Testing whether energies add for a cosh-type well in three-dimensional hyperbolic space

A particle in three-dimensional hyperbolic space of curvature −1 has H = −∇² + V with V = (1/2) cosh⁴r − 12 sech²r (ħ²/2m = 1), where r is the distance from a fixed point. E₀ is its lowest energy. The ground state has no node, so work among radial states. Here ∇²ψ = ψ″ + 2ψ′ coth r, with weight sinh²r. Put y = sech²r ∈ (0, 1], so that y′ = −2y tanh r, tanh²r = 1 − y and V = 1/(2y²) − 12y. Let e₁ and e₂ be the corresponding energies with V replaced by V₁ = −12y and by V₂ = 1/(2y²). Prove or refute the claim E₀ ≥ e₁ + e₂.

Bounds are rounded outwards (lower ones down, upper ones up). Percentages and bounds on e₁ + e₂ come from the rounded numbers as printed.

Adding the two Hamiltonians counts the kinetic energy twice, so the claim is not automatic. For real W(r), integrating ‖ψ′ + Wψ‖² by parts gives H = A†A + U, with A = d/dr + W and U = V + div W − W², where div W = W′ + 2W coth r. As A†A ≥ 0, H ≥ inf U, and a number lies under U if the difference can be written with no negative term.

For V₁. With W = a tanh r, U = 2a − a² + (a² + a − 12)y, and inf U is largest near a = 3.00. For W = 3 tanh r,
  div W = 6 + 3y and W² = 9 − 9y
  U = −3
so e₁ ≥ −3.

For V₂. With W = a tanh r, U = 1/(2y²) + 2a − a² + (a² + a)y, and inf U is largest near a = 2.45. For W = (5/2) tanh r,
  div W = 5 + 5y/2 and W² = 25/4 − 25y/4
  U = 1/(2y²) − 5/4 + 35y/4
  y²(U − 81/16) = 1/2 − 101y²/16 + 35y³/4 = (y − 1/2)²(23/16 + 35y/4) + (y − 3/8)² ≥ 0
so e₂ ≥ 81/16 > 5.06.

For V. The state ψ = (sech r)^a has ⟨yⁿ⁺¹⟩/⟨yⁿ⟩ = 2(a + n − 1)/(2a + 2n + 1), and kinetic energy 3a²/(2a + 1). So ⟨H⟩ = 3a²/(2a + 1) + (2a − 1)(2a − 3)/(8(a − 3)(a − 2)) − 24(a − 1)/(2a + 1), which has a minimum near a = 4.51, and a = 5 gives E₀ ≤ 75/11 + 21/16 − 96/11 = −105/176 < −0.59.

So E₀ ≤ −0.59 < 2.06 ≤ e₁ + e₂, and the claim is false. Numerically (uncertified) e₁ ≈ −3.000, e₂ ≈ 6.747 and E₀ ≈ −0.940, so the sum is off by 44% of the zero-point energy (10.6).